Raising a lower bound one three-body moment at a time: 4 electrons in 4 orbitals of the cyanomethyl anion with its C2–C3 bond stretched to 2.95 Å

The cyanomethyl anion (C₂H₂N⁻, SMILES N#C[CH2-], with its heavy atoms numbered from the left), with its C2–C3 bond stretched from 1.35 to 2.95 Å. Bond lengths in Å: N–C2 1.18. We keep 4 electrons in 4 localized RHF/cc-pVDZ orbitals, and freeze the other 18. Filled in the mean field: 1 = sp(C2), 2 = π(N–C2). Empty: 3 = π*(N–C2), 4 = p(C3).

Let a_p and b_p remove an up and a down electron from orbital p, and E_pq = a_p†a_q + b_p†b_q. Then H = Σ h_pq E_pq + ½ Σ (pq|rs) (E_pq E_rs − δ_qr E_ps) is defined by these rounded integrals, with h_pq = h_qp and (pq|rs) = (qp|rs) = (rs|pq). Any others are set to zero. That can drop small repulsion integrals, apart from their mean field, which we add to h. With that and the rounding, this H is only a model of the active space. Energies are in millihartree.
h11 = −1533, h22 = −1398, h33 = −1117, h44 = −459, h12 = 2, h14 = −126, h23 = 131, h24 = 3, h34 = 6
(11|11) = 605, (11|22) = 373, (11|33) = 459, (11|44) = 228, (22|22) = 520, (22|33) = 508, (22|44) = 152, (33|33) = 549, (33|44) = 170, (44|44) = 600
(12|12) = 24, (13|13) = 60, (14|14) = 15, (23|23) = 141, (34|34) = 2
(11|14) = 59, (11|23) = −111, (22|14) = 35, (22|23) = 54, (22|24) = −3, (33|12) = 2, (33|13) = −3, (33|14) = 46, (33|23) = 4, (33|24) = −3, (44|14) = −42, (44|23) = −26, (44|24) = 2
(12|13) = −37, (12|24) = 3, (12|34) = −5, (13|23) = 2, (13|24) = −5, (13|34) = 9, (14|23) = −14

E₀ is the lowest energy of this finite-basis H for N↑ = 2 up and N↓ = 2 down electrons. Write u_p = a_p†a_p and d_p = b_p†b_p for the occupations. ⟨H⟩ is linear in the moments, the expectation values of normal-ordered products, which make up the reduced density matrices (RDMs). As H is real, we can take the state to be real, so that a product and its adjoint have the same moment. We also average every state over exchanging up and down, so that ⟨d1⟩ = ⟨u1⟩ and so on. Minimizing ⟨H⟩ over all values of the moments that meet a chosen set of necessary conditions is a semidefinite program, and gives a lower bound (the variational 2-RDM method, or bootstrap).

The N-representability conditions that we impose are:
- Sum rules: ⟨(N↑ − 2)X⟩ = ⟨(N↓ − 2)X⟩ = 0, where X is 1, a_p†a_q or b_p†b_q.
- Products of occupations have the moments of some probability distribution over determinants. Any other moment has the box bounds ±0.5.
- The square O†O has ⟨O†O⟩ ≥ 0 for every real combination O of the operators in a chosen basis, so that their moment matrix ⟨A†B⟩ is positive semidefinite. It has a block for each way of changing N↑ and N↓, up to exchanging them: a†a (with b†b and 1), a†b, aa, ba, a†a†, a†b†, a and a†. Complete blocks give the P (pair), Q (hole pair) and G (particle–hole) conditions.

This H is small enough to diagonalize, so we do that first. To make a trial state, we take the main kets of the exact lowest state, and optimize and round their amplitudes. This trial state, which we don't normalize, gives an upper bound. In its kets, pq creates the singlet pair a_p†b_q† + a_q†b_p†, and pp creates a_p†b_p†.
ψ = 500|11 22⟩ − 79|11 33⟩ − 25|22 33⟩ − 6|11 23⟩ − 6|12 34⟩ − 6|14 22⟩ − 6|22 44⟩ + 4|14 23⟩ + 2|14 33⟩
Its energy is U ≈ −3319.285, and its correlation energy, counted from its first ket, is 26. The orbitals hold 1.99, 1.95, 0.05 and 0.00 electrons, each rounded separately. By the gap we mean U minus the lower bound, and by a gain or loss a rise or fall of the lower bound.

Let T be a product that moves one or two electrons, and let Π project on a pattern of occupations of some spin orbitals that T leaves alone, its spectators. The Cauchy–Schwarz inequality gives |⟨ΠT⟩| ≤ √(⟨ΠT†T⟩⟨ΠTT†⟩), which is the condition from a 2×2 moment matrix. For T = a1†a2, say, T†T = u2(1 − u1) and TT† = u1(1 − u2). So the right side has the probabilities of the determinants that ΠT acts on and leads to, and our distribution gives both. With one spectator for a T that moves two electrons, or two for a T that moves one, the left sides for all the patterns share a single new three-body moment z: the average of T times the spectators' occupations. Each confines z to an interval, and if the intervals don't meet, the minimizer is ruled out.

We start with an empty basis. We also impose all these inequalities whose left sides have only one- and two-body moments: those with no spectator, and with one for a T that moves one electron, leaving out any whose ΠT vanishes on every determinant. The bound is then −3354.3.

At each step we add one three-body moment with its inequalities. A candidate's conflict is the highest lower end of its intervals minus the lowest upper end, which is never positive in a true state. We work it out for every new moment whose patterns can all occur. Where it is positive, we shortlist the moments with the largest conflicts, the best by a cheap score that uses ψ, and a few at random. We try each candidate by solving again, and keep the best. Those that we show or work through are picked afterwards: the winner, and a random sample of the others. Choices are made before rounding, and ties or very near ties are broken arbitrarily. Gains, losses and computed bounds follow from the rounded gaps, so a very small gain or loss shows as zero. Moments, matrix entries, weights and other diagnostics are each rounded from unrounded values, so they can disagree in the last digits, or show as zero when small. Numbers are computed in floating point unless they are called proved. Proved bounds are rounded outwards, and the windows between them come from the printed numbers, as do percentages. By the minimizer we mean the optimal moments, taken near their analytic centre if they aren't unique.

Step 1. The gap is 35.0. We try 21 candidates, and show 9.
The off-diagonal moments that lower the minimizer's energy most, relative to ψ, are ⟨a2†b2†b3a3⟩ = −0.23 (−0.15 in ψ; coefficient 282 in ⟨H⟩, counting every term with this moment), ⟨d1a2†a3⟩ = 0.03 (−0.01 in ψ; coefficient −444 in ⟨H⟩), ⟨u1a2†a3⟩ = 0.03 (−0.01 in ψ; coefficient −296 in ⟨H⟩) and ⟨a1†b1†b3a3⟩ = −0.14 (−0.05 in ψ; coefficient 120 in ⟨H⟩).
The minimizer's likeliest determinants, leaving out mirror images, have these probabilities (and in ψ): u1u2d1d2 0.85 (0.97), u1u2d2d4 0.024 (0.0001), u3u4d3d4 0.022 (0.0000), u1u3d3d4 0.018 (0.0000), u1u2d3d4 0.013 (0.0001), u1u3d2d4 0.0074 (0.0004).
Take T = a1†b1†b3a3 and z = ⟨u2T⟩. The minimizer has ⟨T⟩ = −0.138 (−0.05 in ψ; coefficient 120 in ⟨H⟩).
For u2 = 1, |z| ≤ √(0.000010 × 0.85) = 0.003.
For u2 = 0, |⟨T⟩ − z| ≤ √(0.022 × 0.000045) = 0.001, so −0.139 ≤ z ≤ −0.137.
The conflict is 0.134, and adding z gains 10.0.
Other candidates:
T | spectators | conflict | gain
a1†a4 | u3, d4 | 0.072 | 3.6
a2†a3 | d1, d4 | 0.069 | 6.0
a2†a3 | d2, d3 | 0.069 | 6.0
a1†b2†b3a3 | u2 | 0.19 | 1.4
a1†b2†b3a3 | u4 | 0.19 | 1.4
a1†b2†b4a3 | u4 | 0.13 | 2.4
a1†b2†b4a3 | d1 | 0.13 | 2.4
a1†b2†b4a3 | d3 | 0.13 | 2.4
We keep T = a1†b1†b3a3 with spectator u2.

Step 2. The gap is 25.04. We try 21 candidates, and show 10.
Take T = a2†a3 and z = ⟨d1d4T⟩. The minimizer has ⟨T⟩ = −0.008 (−0.0100 in ψ; coefficient 524 in ⟨H⟩), ⟨d1T⟩ = 0.026 (−0.01 in ψ; coefficient −444 in ⟨H⟩) and ⟨d4T⟩ = 0.028 (0.000 in ψ; coefficient −104 in ⟨H⟩).
For d1 = 1 and d4 = 1, |z| ≤ √(0 × 0.00078) = 0.000.
For d1 = 1 and d4 = 0, |⟨d1T⟩ − z| ≤ √(0.0334 × 0.894) = 0.173, so −0.147 ≤ z ≤ 0.199.
For d1 = 0 and d4 = 1, |⟨d4T⟩ − z| ≤ √(0.039 × 0.0295) = 0.034, so −0.006 ≤ z ≤ 0.062.
For d1 = 0 and d4 = 0, |⟨T⟩ − ⟨d1T⟩ − ⟨d4T⟩ + z| ≤ √(0 × 0) = 0.000, so 0.062 ≤ z ≤ 0.062.
The conflict is 0.062, and adding z gains 5.40.
Other candidates:
T | spectators | conflict | gain
a1†a4 | u2, d1 | 0.048 | 1.12
a1†a4 | u2, d4 | 0.048 | 1.38
a1†a4 | d1, d2 | 0.047 | 1.86
a1†a4 | d1, d3 | 0.048 | 2.02
a1†a4 | d2, d4 | 0.048 | 2.27
a1†b2†b3a3 | u4 | 0.16 | 1.27
a2†b2†b3a3 | u1 | 0.054 | 9.97
a2†b2†b3a3 | u4 | 0.054 | 9.97
a1†b4†b2a2 | u3 | 0.015 | 0.18
We keep T = a2†b2†b3a3 with spectator u1.

Step 3. The gap is 15.07. We try 19 candidates, and show 7.
Off the diagonal, the energy is lowered most by ⟨d1a2†a3⟩ = 0.023 (−0.010 in ψ; coefficient −444 in ⟨H⟩), ⟨a2†b2†b3a3⟩ = −0.19 (−0.15 in ψ; coefficient 282 in ⟨H⟩), ⟨u1a2†a3⟩ = 0.023 (−0.010 in ψ; coefficient −296 in ⟨H⟩) and ⟨a1†b2†b3a4⟩ = 0.15 (0.02 in ψ; coefficient −56 in ⟨H⟩).
(a) Take T = a2†a3 and z = ⟨d1d4T⟩. The minimizer has ⟨T⟩ = −0.004 (−0.010 in ψ; coefficient 524 in ⟨H⟩), ⟨d1T⟩ = 0.023 (−0.010 in ψ; coefficient −444 in ⟨H⟩) and ⟨d4T⟩ = 0.028 (0.000 in ψ; coefficient −104 in ⟨H⟩).
For d1 = 1 and d4 = 1, |z| ≤ √(0 × 0.0014) = 0.000.
For d1 = 1 and d4 = 0, |⟨d1T⟩ − z| ≤ √(0.0392 × 0.898) = 0.188, so −0.165 ≤ z ≤ 0.211.
For d1 = 0 and d4 = 1, |⟨d4T⟩ − z| ≤ √(0.0251 × 0.031) = 0.028, so 0.000 ≤ z ≤ 0.056.
For d1 = 0 and d4 = 0, |⟨T⟩ − ⟨d1T⟩ − ⟨d4T⟩ + z| ≤ √(0 × 0) = 0.000, so 0.055 ≤ z ≤ 0.055.
The conflict is 0.055, and adding z gains 5.13.
(b) Take T = a3†b4†b3a4 and z = ⟨u2T⟩. The minimizer has ⟨T⟩ = −0.0100 (0.000 in ψ; coefficient 4 in ⟨H⟩).
For u2 = 1, |z| ≤ √(0.010 × 0) = 0.0000.
For u2 = 0, |⟨T⟩ − z| ≤ √(0 × 0.010) = 0.0000, so −0.0100 ≤ z ≤ −0.0100.
The conflict is 0.0100, and adding z gains 0.04.
Other candidates:
T | spectators | conflict | gain
a2†a3 | u1, d2 | 0.029 | 3.59
a2†a3 | u4, d2 | 0.029 | 3.59
a2†a3 | d1, d2 | 0.021 | 3.38
a1†b2†b3a3 | u4 | 0.11 | 0.84
a1†b2†b4a3 | d3 | 0.063 | 0.67
We keep T = a2†a3 with spectators d1 and d4.

Step 4. The gap is 9.94. We try 15 candidates, and show 11.
The minimizer's likeliest determinants, leaving out mirror images, have these probabilities (and in ψ): u1u2d1d2 0.92 (0.97), u1u3d1d3 0.024 (0.024), u1u2d2d4 0.013 (0.0001), u1u3d3d4 0.0060 (0.0000), u1u3d2d4 0.0042 (0.0004), u2u3d2d3 0.0038 (0.0024), u3u4d3d4 0.0031 (0.0000).
(a) Take T = a2†a3 and z = ⟨u1d3T⟩. The minimizer has ⟨T⟩ = 0.0054 (−0.010 in ψ; coefficient 524 in ⟨H⟩), ⟨u1T⟩ = 0.0193 (−0.010 in ψ; coefficient −296 in ⟨H⟩) and ⟨d3T⟩ = 0.0153 (0.002 in ψ; coefficient 16 in ⟨H⟩).
For u1 = 1 and d3 = 1, |z| ≤ √(0.0297 × 0.00185) = 0.0074.
For u1 = 1 and d3 = 0, |⟨u1T⟩ − z| ≤ √(0.004203 × 0.931) = 0.0626, so −0.0433 ≤ z ≤ 0.0819.
For u1 = 0 and d3 = 1, |⟨d3T⟩ − z| ≤ √(0.0091 × 0.00420) = 0.0062, so 0.0091 ≤ z ≤ 0.0215.
For u1 = 0 and d3 = 0, |⟨T⟩ − ⟨u1T⟩ − ⟨d3T⟩ + z| ≤ √(0.00185 × 0.0134) = 0.0050, so 0.0242 ≤ z ≤ 0.0342.
The conflict is 0.0168, and adding z gains 1.80.
(b) Take T = a1†b2†b4a3 and z = ⟨d1T⟩. The minimizer has ⟨T⟩ = 0.053 (0.01 in ψ; coefficient −20 in ⟨H⟩).
For d1 = 1, |z| ≤ √(0 × 0.92) = 0.000.
For d1 = 0, |⟨T⟩ − z| ≤ √(0.0031 × 0) = 0.000, so 0.053 ≤ z ≤ 0.053.
The conflict is 0.053, and adding z gains 0.48.
Other candidates:
T | spectators | conflict | gain
a1†a2 | u4, d2 | 0.0094 | 0.09
a2†a3 | u1, d2 | 0.016 | 1.71
a2†a3 | u4, d2 | 0.016 | 1.71
a2†a3 | u4, d3 | 0.017 | 1.80
a2†a4 | u3, d1 | 0.0030 | 0.04
a1†a2†a4a3 | d3 | 0.056 | 1.22
a1†b2†b3a3 | u4 | 0.090 | 0.63
a1†b2†b3a4 | u2 | 0.043 | 1.35
a1†b2†b4a3 | d3 | 0.053 | 0.48
We keep T = a2†a3 with spectators u1 and d3.

Step 5. The gap is 8.14. We try 15 candidates, and show 8.
Take T = a1†b2†b3a4 and z = ⟨u2T⟩. The minimizer has ⟨T⟩ = 0.081 (0.02 in ψ; coefficient −56 in ⟨H⟩).
For u2 = 1, |z| ≤ √(0.00074 × 0.94) = 0.026.
For u2 = 0, |⟨T⟩ − z| ≤ √(0.0063 × 0.0010) = 0.003, so 0.078 ≤ z ≤ 0.084.
The conflict is 0.052, and adding z gains 1.45.
Other candidates:
T | spectators | conflict | gain
a2†a3 | d1, d2 | 0.014 | 0.53
a2†a3 | d1, d3 | 0.014 | 0.58
a2†a3 | d2, d4 | 0.014 | 0.50
a1†b2†b3a3 | u2 | 0.076 | 0.54
a1†b2†b4a3 | u2 | 0.048 | 0.51
a1†b2†b4a3 | d3 | 0.049 | 0.51
a1†b3†b2a3 | d1 | 0.0028 | 0.02
We keep T = a1†b2†b3a4 with spectator u2.

Step 6. The gap is 6.69. We try 15 candidates, and show 7.
(a) Take T = a2†a3 and z = ⟨d1d2T⟩. The minimizer has ⟨T⟩ = 0.0077 (−0.010 in ψ; coefficient 524 in ⟨H⟩), ⟨d1T⟩ = 0.0144 (−0.010 in ψ; coefficient −444 in ⟨H⟩) and ⟨d2T⟩ = −0.0064 (−0.012 in ψ; coefficient 216 in ⟨H⟩).
For d1 = 1 and d2 = 1, |z| ≤ √(0.004561 × 0.945) = 0.0657.
For d1 = 1 and d2 = 0, |⟨d1T⟩ − z| ≤ √(0.0291 × 0.00383) = 0.0106, so 0.0038 ≤ z ≤ 0.0250.
For d1 = 0 and d2 = 1, |⟨d2T⟩ − z| ≤ √(0.00351 × 0.0041) = 0.0038, so −0.0102 ≤ z ≤ −0.0026.
For d1 = 0 and d2 = 0, |⟨T⟩ − ⟨d1T⟩ − ⟨d2T⟩ + z| ≤ √(0.00173 × 0.0046) = 0.0028, so −0.0025 ≤ z ≤ 0.0031.
The conflict is 0.0064, and adding z gains 0.08.
(b) Take T = a1†b2†b4a3 and z = ⟨u2T⟩. The minimizer has ⟨T⟩ = 0.035 (0.012 in ψ; coefficient −20 in ⟨H⟩).
For u2 = 1, |z| ≤ √(0 × 0.94) = 0.000.
For u2 = 0, |⟨T⟩ − z| ≤ √(0.0013 × 0.00032) = 0.001, so 0.034 ≤ z ≤ 0.036.
The conflict is 0.034, and adding z gains 0.25.
Other candidates:
T | spectators | conflict | gain
a1†a4 | u2, d4 | 0.0048 | 0.11
a1†a4 | d3, d4 | 0.0053 | 0.21
a2†a3 | d1, d3 | 0.0068 | 0.09
a1†b2†b3a3 | u4 | 0.040 | 0.24
a1†b2†b4a3 | d1 | 0.035 | 0.25
We keep T = a1†b2†b4a3 with spectator u2.

Step 7. The gap is 6.44. We try 17 candidates, and show 9.
The minimizer's likeliest determinants, leaving out mirror images, have these probabilities (and in ψ): u1u2d1d2 0.94 (0.97), u1u3d1d3 0.028 (0.024), u1u2d3d4 0.0040 (0.0001), u2u3d2d3 0.0038 (0.0024), u1u2d2d4 0.0034 (0.0001), u1u3d2d4 0.0029 (0.0004), u1u3d3d4 0.0012 (0.0000).
(a) Take T = a1†a2 and z = ⟨d3d4T⟩. The minimizer has ⟨T⟩ = −0.01341 (0.000 in ψ; coefficient 8 in ⟨H⟩), ⟨d3T⟩ = −0.01479 (0.000 in ψ; coefficient 8 in ⟨H⟩) and ⟨d4T⟩ = 0.00103 (0.0000 in ψ; coefficient 0 in ⟨H⟩).
For d3 = 1 and d4 = 1, |z| ≤ √(0.000729 × 0.00116) = 0.00092.
For d3 = 1 and d4 = 0, |⟨d3T⟩ − z| ≤ √(0.006697 × 0.02832) = 0.01377, so −0.02856 ≤ z ≤ −0.00102.
For d3 = 0 and d4 = 1, |⟨d4T⟩ − z| ≤ √(0.001008 × 0.00294) = 0.00172, so −0.00069 ≤ z ≤ 0.00275.
For d3 = 0 and d4 = 0, |⟨T⟩ − ⟨d3T⟩ − ⟨d4T⟩ + z| ≤ √(0.00344 × 0.000434) = 0.00122, so −0.00157 ≤ z ≤ 0.00087.
The conflict is 0.00033, and adding z gains 0.00.
(b) Take T = a1†a4 and z = ⟨u2d2T⟩. The minimizer has ⟨T⟩ = −0.0077 (−0.012 in ψ; coefficient −504 in ⟨H⟩), ⟨u2T⟩ = 0.0061 (−0.012 in ψ; coefficient 128 in ⟨H⟩) and ⟨d2T⟩ = 0.0050 (−0.012 in ψ; coefficient 140 in ⟨H⟩).
For u2 = 1 and d2 = 1, |z| ≤ √(0.004041 × 0.945) = 0.0618.
For u2 = 1 and d2 = 0, |⟨u2T⟩ − z| ≤ √(0.00366 × 0.0044) = 0.0040, so 0.0021 ≤ z ≤ 0.0101.
For u2 = 0 and d2 = 1, |⟨d2T⟩ − z| ≤ √(0.0047 × 0.00337) = 0.0040, so 0.0010 ≤ z ≤ 0.0090.
For u2 = 0 and d2 = 0, |⟨T⟩ − ⟨u2T⟩ − ⟨d2T⟩ + z| ≤ √(0.00116 × 0.0291) = 0.0058, so 0.0130 ≤ z ≤ 0.0246.
The conflict is 0.0040, and adding z gains 0.19.
Other candidates:
T | spectators | conflict | gain
a1†a4 | d1, d3 | 0.0039 | 0.15
a1†a4 | d2, d4 | 0.0039 | 0.17
a2†a3 | d2, d4 | 0.0062 | 0.10
a2†a3 | d3, d4 | 0.0062 | 0.07
a3†a4 | u1, d1 | 0.0063 | 0.05
a3†a4 | u2, d1 | 0.0063 | 0.05
a1†b2†b3a3 | u2 | 0.031 | 0.12
We keep T = a1†a4 with spectators u2 and d2.

Step 8. The gap is 6.25. We try 14 candidates, and show 11.
(a) Take T = a1†a2†a4a3 and z = ⟨d3T⟩. The minimizer has ⟨T⟩ = −0.0755 (−0.01 in ψ; coefficient 36 in ⟨H⟩).
For d3 = 1, |z| ≤ √(0.00146 × 0.0043) = 0.0025.
For d3 = 0, |⟨T⟩ − z| ≤ √(0.004545 × 0.946) = 0.0656, so −0.1411 ≤ z ≤ −0.0099.
The conflict is 0.0074, and adding z gains 0.19.
(b) Take T = a1†b1†b4a4 and z = ⟨u2T⟩. The minimizer has ⟨T⟩ = −0.0449 (−0.012 in ψ; coefficient 30 in ⟨H⟩).
For u2 = 1, |z| ≤ √(0.001273 × 0.942) = 0.0346.
For u2 = 0, |⟨T⟩ − z| ≤ √(0.00080 × 0.0278) = 0.0047, so −0.0496 ≤ z ≤ −0.0402.
The conflict is 0.0056, and adding z gains 0.05.
Other candidates:
T | spectators | conflict | gain
a2†a3 | d2, d4 | 0.0066 | 0.09
a1†a2†a4a3 | d2 | 0.0075 | 0.19
a3†a4 | u1, d1 | 0.0064 | 0.07
a3†a4 | u2, d1 | 0.0064 | 0.07
a1†b1†b4a4 | u3 | 0.0055 | 0.05
a1†b2†b3a3 | u2 | 0.037 | 0.17
a1†b2†b3a3 | u4 | 0.037 | 0.17
a1†b3†b4a2 | d1 | 0.0012 | 0.01
a1†b4†b3a3 | u4 | 0.00068 | 0.02
We keep T = a1†a2†a4a3 with spectator d3.

Step 9. The gap is 6.06. We try 15 candidates, and show 9.
(a) Take T = a2†a3 and z = ⟨d1d3T⟩. The minimizer has ⟨T⟩ = 0.0073 (−0.010 in ψ; coefficient 524 in ⟨H⟩), ⟨d1T⟩ = 0.0133 (−0.010 in ψ; coefficient −444 in ⟨H⟩) and ⟨d3T⟩ = 0.0134 (0.002 in ψ; coefficient 16 in ⟨H⟩).
For d1 = 1 and d3 = 1, |z| ≤ √(0.0287 × 0.00332) = 0.0098.
For d1 = 1 and d3 = 0, |⟨d1T⟩ − z| ≤ √(0.004786 × 0.946) = 0.0673, so −0.0540 ≤ z ≤ 0.0806.
For d1 = 0 and d3 = 1, |⟨d3T⟩ − z| ≤ √(0.00084 × 0.0049) = 0.0020, so 0.0114 ≤ z ≤ 0.0154.
For d1 = 0 and d3 = 0, |⟨T⟩ − ⟨d1T⟩ − ⟨d3T⟩ + z| ≤ √(0.00344 × 0.0036) = 0.0035, so 0.0159 ≤ z ≤ 0.0229.
The conflict is 0.0061, and adding z gains 0.19.
(b) Take T = a3†a4 and z = ⟨u2d2T⟩. The minimizer has ⟨T⟩ = −0.0090 (0.000 in ψ; coefficient 24 in ⟨H⟩), ⟨u2T⟩ = −0.0054 (0.000 in ψ; coefficient 0 in ⟨H⟩) and ⟨d2T⟩ = −0.0023 (0.0000 in ψ; coefficient 0 in ⟨H⟩).
For u2 = 1 and d2 = 1, |z| ≤ √(0.00356 × 0.0038) = 0.0037.
For u2 = 1 and d2 = 0, |⟨u2T⟩ − z| ≤ √(0.0034 × 0.00040) = 0.0012, so −0.0066 ≤ z ≤ −0.0042.
For u2 = 0 and d2 = 1, |⟨d2T⟩ − z| ≤ √(0.00040 × 0.0033) = 0.0011, so −0.0034 ≤ z ≤ −0.0012.
For u2 = 0 and d2 = 0, |⟨T⟩ − ⟨u2T⟩ − ⟨d2T⟩ + z| ≤ √(0.000000015 × 0.029) = 0.0000, so 0.0013 ≤ z ≤ 0.0013.
The conflict is 0.0055, and adding z gains 0.07.
Other candidates:
T | spectators | conflict | gain
a1†a2 | u3, d2 | 0.0063 | 0.07
a1†a2 | u4, d2 | 0.0063 | 0.07
a2†a3 | d1, d2 | 0.0062 | 0.19
a2†a3 | d2, d4 | 0.0062 | 0.18
a2†a3 | d3, d4 | 0.0062 | 0.15
a3†a4 | u1, d1 | 0.0062 | 0.07
a1†b4†b3a3 | u4 | 0.00034 | 0.01
We keep T = a2†a3 with spectators d1 and d3.

Step 10. The gap is 5.87. We try 15 candidates, and show 9.
The minimizer's likeliest determinants, leaving out mirror images, have these probabilities (and in ψ): u1u2d1d2 0.94 (0.97), u1u3d1d3 0.027 (0.024), u2u3d2d3 0.0038 (0.0024), u1u2d2d4 0.0038 (0.0001), u1u2d3d4 0.0031 (0.0001), u1u3d2d4 0.0031 (0.0004), u1u3d3d4 0.0010 (0.0000).
(a) Take T = a3†a4 and z = ⟨u1d1T⟩. The minimizer has ⟨T⟩ = −0.0095 (0.000 in ψ; coefficient 24 in ⟨H⟩), ⟨u1T⟩ = −0.0037 (0.000 in ψ; coefficient 0 in ⟨H⟩) and ⟨d1T⟩ = −0.0084 (0.000 in ψ; coefficient 0 in ⟨H⟩).
For u1 = 1 and d1 = 1, |z| ≤ √(0.00000045 × 0.028) = 0.0001.
For u1 = 1 and d1 = 0, |⟨u1T⟩ − z| ≤ √(0.00042 × 0.0041) = 0.0013, so −0.0050 ≤ z ≤ −0.0024.
For u1 = 0 and d1 = 1, |⟨d1T⟩ − z| ≤ √(0.0068 × 0.00042) = 0.0017, so −0.0101 ≤ z ≤ −0.0067.
For u1 = 0 and d1 = 0, |⟨T⟩ − ⟨u1T⟩ − ⟨d1T⟩ + z| ≤ √(0.00136 × 0.0038) = 0.0023, so −0.0049 ≤ z ≤ −0.0003.
The conflict is 0.0066, and adding z gains 0.08.
(b) Take T = a1†b2†b3a3 and z = ⟨u2T⟩. The minimizer has ⟨T⟩ = −0.031 (0.000 in ψ; coefficient 8 in ⟨H⟩).
For u2 = 1, |z| ≤ √(0 × 0.95) = 0.000.
For u2 = 0, |⟨T⟩ − z| ≤ √(0.0010 × 0.00000044) = 0.000, so −0.031 ≤ z ≤ −0.031.
The conflict is 0.031, and adding z gains 0.16.
Other candidates:
T | spectators | conflict | gain
a1†a2 | u3, d2 | 0.0064 | 0.06
a1†a2 | u4, d1 | 0.0062 | 0.05
a1†a2 | u4, d2 | 0.0064 | 0.06
a3†a4 | u2, d1 | 0.0066 | 0.08
a3†a4 | u2, d2 | 0.0055 | 0.06
a1†b2†b3a3 | u4 | 0.031 | 0.16
a1†b3†b2a4 | u2 | 0.0019 | 0.09
We keep T = a1†b2†b3a3 with spectator u2.

Step 11. The gap is 5.71. We try 15 candidates, and show 8.
(a) Take T = a3†a4 and z = ⟨u1d1T⟩. The minimizer has ⟨T⟩ = −0.0087 (0.000 in ψ; coefficient 24 in ⟨H⟩), ⟨u1T⟩ = −0.0031 (0.0000 in ψ; coefficient 0 in ⟨H⟩) and ⟨d1T⟩ = −0.0077 (0.000 in ψ; coefficient 0 in ⟨H⟩).
For u1 = 1 and d1 = 1, |z| ≤ √(0.000074 × 0.028) = 0.0014.
For u1 = 1 and d1 = 0, |⟨u1T⟩ − z| ≤ √(0.00022 × 0.0039) = 0.0009, so −0.0040 ≤ z ≤ −0.0022.
For u1 = 0 and d1 = 1, |⟨d1T⟩ − z| ≤ √(0.0063 × 0.00027) = 0.0013, so −0.0090 ≤ z ≤ −0.0064.
For u1 = 0 and d1 = 0, |⟨T⟩ − ⟨u1T⟩ − ⟨d1T⟩ + z| ≤ √(0.00144 × 0.0038) = 0.0023, so −0.0044 ≤ z ≤ 0.0002.
The conflict is 0.0050, and adding z gains 0.06.
(b) Take T = a1†b3†b1a3 and z = ⟨u2T⟩. The minimizer has ⟨T⟩ = −0.00339 (−0.0002 in ψ; coefficient 120 in ⟨H⟩).
For u2 = 1, |z| ≤ √(0.000272 × 0.00316) = 0.00093.
For u2 = 0, |⟨T⟩ − z| ≤ √(0.00311 × 0.000225) = 0.00084, so −0.00423 ≤ z ≤ −0.00255.
The conflict is 0.00162, and adding z gains 0.13.
Other candidates:
T | spectators | conflict | gain
a1†a2 | u4, d2 | 0.0060 | 0.06
a3†a4 | u1, d2 | 0.0049 | 0.05
a3†a4 | u2, d1 | 0.0050 | 0.06
a3†a4 | u2, d4 | 0.00077 | 0.01
a1†b1†b4a4 | u2 | 0.0023 | 0.02
a1†b3†b1a3 | u4 | 0.0016 | 0.13
We keep T = a1†b3†b1a3 with spectator u2.

Step 12. The gap is 5.58. We try 14 candidates, and show 6.
(a) Take T = a2†a4 and z = ⟨d2d3T⟩. The minimizer has ⟨T⟩ = 0.0033 (0.0000 in ψ; coefficient 12 in ⟨H⟩), ⟨d2T⟩ = 0.0050 (0.000 in ψ; coefficient −12 in ⟨H⟩) and ⟨d3T⟩ = 0.0032 (0.0000 in ψ; coefficient −12 in ⟨H⟩).
For d2 = 1 and d3 = 1, |z| ≤ √(0.00071 × 0.0037) = 0.0016.
For d2 = 1 and d3 = 0, |⟨d2T⟩ − z| ≤ √(0.003263 × 0.948) = 0.0556, so −0.0506 ≤ z ≤ 0.0606.
For d2 = 0 and d3 = 1, |⟨d3T⟩ − z| ≤ √(0.00074 × 0.0035) = 0.0016, so 0.0016 ≤ z ≤ 0.0048.
For d2 = 0 and d3 = 0, |⟨T⟩ − ⟨d2T⟩ − ⟨d3T⟩ + z| ≤ √(0 × 0.00058) = 0.0000, so 0.0049 ≤ z ≤ 0.0049.
The conflict is 0.0033, and adding z gains 0.04.
(b) Take T = a3†a4 and z = ⟨u1d1T⟩. The minimizer has ⟨T⟩ = −0.0100 (0.000 in ψ; coefficient 24 in ⟨H⟩), ⟨u1T⟩ = −0.0043 (0.000 in ψ; coefficient 0 in ⟨H⟩) and ⟨d1T⟩ = −0.0087 (0.000 in ψ; coefficient 0 in ⟨H⟩).
For u1 = 1 and d1 = 1, |z| ≤ √(0.000022 × 0.028) = 0.0008.
For u1 = 1 and d1 = 0, |⟨u1T⟩ − z| ≤ √(0.00056 × 0.0034) = 0.0014, so −0.0057 ≤ z ≤ −0.0029.
For u1 = 0 and d1 = 1, |⟨d1T⟩ − z| ≤ √(0.0060 × 0.00061) = 0.0019, so −0.0106 ≤ z ≤ −0.0068.
For u1 = 0 and d1 = 0, |⟨T⟩ − ⟨u1T⟩ − ⟨d1T⟩ + z| ≤ √(0.00122 × 0.0038) = 0.0022, so −0.0052 ≤ z ≤ −0.0008.
The conflict is 0.0060, and adding z gains 0.08.
Other candidates:
T | spectators | conflict | gain
a1†a2 | u3, d2 | 0.0054 | 0.06
a1†a2 | u4, d2 | 0.0054 | 0.06
a2†a4 | d1, d4 | 0.0033 | 0.04
a3†a4 | u1, d2 | 0.0054 | 0.07
We keep T = a3†a4 with spectators u1 and d1.

Step 13. The gap is 5.50. We try 14 candidates, and show 8.
The minimizer's likeliest determinants, leaving out mirror images, have these probabilities (and in ψ): u1u2d1d2 0.95 (0.97), u1u3d1d3 0.028 (0.024), u2u3d2d3 0.0036 (0.0024), u1u2d2d4 0.0030 (0.0001), u1u3d2d4 0.0028 (0.0004), u1u2d3d4 0.0027 (0.0001), u2u4d2d4 0.0009 (0.0001).
(a) Take T = a1†a2 and z = ⟨u3d2T⟩. The minimizer has ⟨T⟩ = −0.0137 (0.000 in ψ; coefficient 8 in ⟨H⟩), ⟨u3T⟩ = −0.0117 (0.000 in ψ; coefficient 0 in ⟨H⟩) and ⟨d2T⟩ = −0.0039 (0.000 in ψ; coefficient 0 in ⟨H⟩).
For u3 = 1 and d2 = 1, |z| ≤ √(0.0036 × 0.00335) = 0.0035.
For u3 = 1 and d2 = 0, |⟨u3T⟩ − z| ≤ √(0.00067 × 0.0283) = 0.0044, so −0.0161 ≤ z ≤ −0.0073.
For u3 = 0 and d2 = 1, |⟨d2T⟩ − z| ≤ √(0.0039 × 0.00059) = 0.0015, so −0.0054 ≤ z ≤ −0.0024.
For u3 = 0 and d2 = 0, |⟨T⟩ − ⟨u3T⟩ − ⟨d2T⟩ + z| ≤ √(0.0033 × 0.0000036) = 0.0001, so −0.0020 ≤ z ≤ −0.0018.
The conflict is 0.0053, and adding z gains 0.05.
(b) Take T = a3†a4 and z = ⟨u1d2T⟩. The minimizer has ⟨T⟩ = −0.0072 (0.000 in ψ; coefficient 24 in ⟨H⟩), ⟨u1T⟩ = −0.0032 (0.0000 in ψ; coefficient 0 in ⟨H⟩) and ⟨d2T⟩ = −0.0031 (0.0000 in ψ; coefficient 0 in ⟨H⟩).
For u1 = 1 and d2 = 1, |z| ≤ √(0.00059 × 0.0034) = 0.0014.
For u1 = 1 and d2 = 0, |⟨u1T⟩ − z| ≤ √(0.0000036 × 0.028) = 0.0003, so −0.0035 ≤ z ≤ −0.0029.
For u1 = 0 and d2 = 1, |⟨d2T⟩ − z| ≤ √(0.0039 × 0.00363) = 0.0038, so −0.0069 ≤ z ≤ 0.0007.
For u1 = 0 and d2 = 0, |⟨T⟩ − ⟨u1T⟩ − ⟨d2T⟩ + z| ≤ √(0.0033 × 0.00067) = 0.0015, so −0.0006 ≤ z ≤ 0.0024.
The conflict is 0.0023, and adding z gains 0.02.
Other candidates:
T | spectators | conflict | gain
a2†a4 | d2, d3 | 0.0033 | 0.04
a3†a4 | u2, d2 | 0.0023 | 0.02
a1†b2†b4a3 | d1 | 0.0037 | 0.03
a1†b2†b4a3 | d3 | 0.0037 | 0.03
a1†b4†b3a2 | d2 | 0.0010 | 0.02
a3†b4†b3a4 | u2 | 0.0010 | 0.00
We keep T = a1†a2 with spectators u3 and d2.

Step 14. The gap is 5.45. We try 13 candidates, and show 10.
(a) Take T = a1†a2 and z = ⟨d1d4T⟩. The minimizer has ⟨T⟩ = −0.0098 (0.000 in ψ; coefficient 8 in ⟨H⟩), ⟨d1T⟩ = −0.0052 (0.000 in ψ; coefficient 0 in ⟨H⟩) and ⟨d4T⟩ = 0.0028 (0.0000 in ψ; coefficient 0 in ⟨H⟩).
For d1 = 1 and d4 = 1, |z| ≤ √(0.00053 × 0.0000057) = 0.0001.
For d1 = 1 and d4 = 0, |⟨d1T⟩ − z| ≤ √(0.00585 × 0.0281) = 0.0128, so −0.0180 ≤ z ≤ 0.0076.
For d1 = 0 and d4 = 1, |⟨d4T⟩ − z| ≤ √(0.00166 × 0.0036) = 0.0024, so 0.0004 ≤ z ≤ 0.0052.
For d1 = 0 and d4 = 0, |⟨T⟩ − ⟨d1T⟩ − ⟨d4T⟩ + z| ≤ √(0.0034 × 0.00053) = 0.0013, so 0.0061 ≤ z ≤ 0.0087.
The conflict is 0.0060, and adding z gains 0.05.
(b) Take T = a3†b3†b4a4 and z = ⟨u1T⟩. The minimizer has ⟨T⟩ = −0.0056 (0.001 in ψ; coefficient 4 in ⟨H⟩).
For u1 = 1, |z| ≤ √(0 × 0.027) = 0.0000.
For u1 = 0, |⟨T⟩ − z| ≤ √(0.00102 × 0.0034) = 0.0019, so −0.0075 ≤ z ≤ −0.0037.
The conflict is 0.0037, and adding z gains 0.02.
Other candidates:
T | spectators | conflict | gain
a1†a2 | d2, d4 | 0.0042 | 0.03
a2†a4 | d1, d4 | 0.0033 | 0.04
a2†a4 | d2, d3 | 0.0033 | 0.04
a3†a4 | u1, d2 | 0.0023 | 0.02
a1†b1†b4a4 | u3 | 0.0022 | 0.03
a1†b2†b4a3 | d3 | 0.0040 | 0.04
a3†b3†b4a4 | u2 | 0.0037 | 0.02
a3†b4†b3a4 | u1 | 0.00094 | 0.00
We keep T = a1†a2 with spectators d1 and d4.

With 14 three-body moments, the bound is −3324.69 and the gap is 5.40. We stop here, because our limited search finds no candidate that gains much, though a wider one might. This is what each of the earlier moments is now worth:
T | spectators | gain when added | loss if removed now
a1†b1†b3a3 | u2 | 10.0 | 1.83
a2†b2†b3a3 | u1 | 9.97 | 0.86
a2†a3 | d1, d4 | 5.13 | 4.94
a2†a3 | u1, d3 | 1.80 | 0.69
a1†b2†b3a4 | u2 | 1.45 | 0.41
a1†b2†b4a3 | u2 | 0.25 | 0.08
a1†a4 | u2, d2 | 0.19 | 0.24
a1†a2†a4a3 | d3 | 0.19 | 0.29
a2†a3 | d1, d3 | 0.19 | 0.15
a1†b2†b3a3 | u2 | 0.16 | 0.17
a1†b3†b1a3 | u2 | 0.13 | 0.14
a3†a4 | u1, d1 | 0.08 | 0.08
a1†a2 | u3, d2 | 0.05 | 0.08
Adding all the 226 other such moments whose patterns can all occur would leave a gap of 4.83.
For comparison, complete P, Q and G conditions with our distribution over determinants but none of these inequalities would leave a gap of 0.458. Adding the T1 and T2 conditions as well, ⟨O†O + OO†⟩ ≥ 0 for every cubic O, would leave 0.064.

The sum-of-squares certificate for the conditions that we chose, rounded to rational numbers and verified in exact arithmetic, proves E₀ ≥ −3324.69.

With the trial state, we have proved −3324.69 ≤ E₀ ≤ −3319.28, a window of 5.41, or 21% of ψ's correlation energy. Our earlier diagonalization gave E₀ ≈ −3319.35, so the lower bound is off by 5.34 and the upper by 0.07.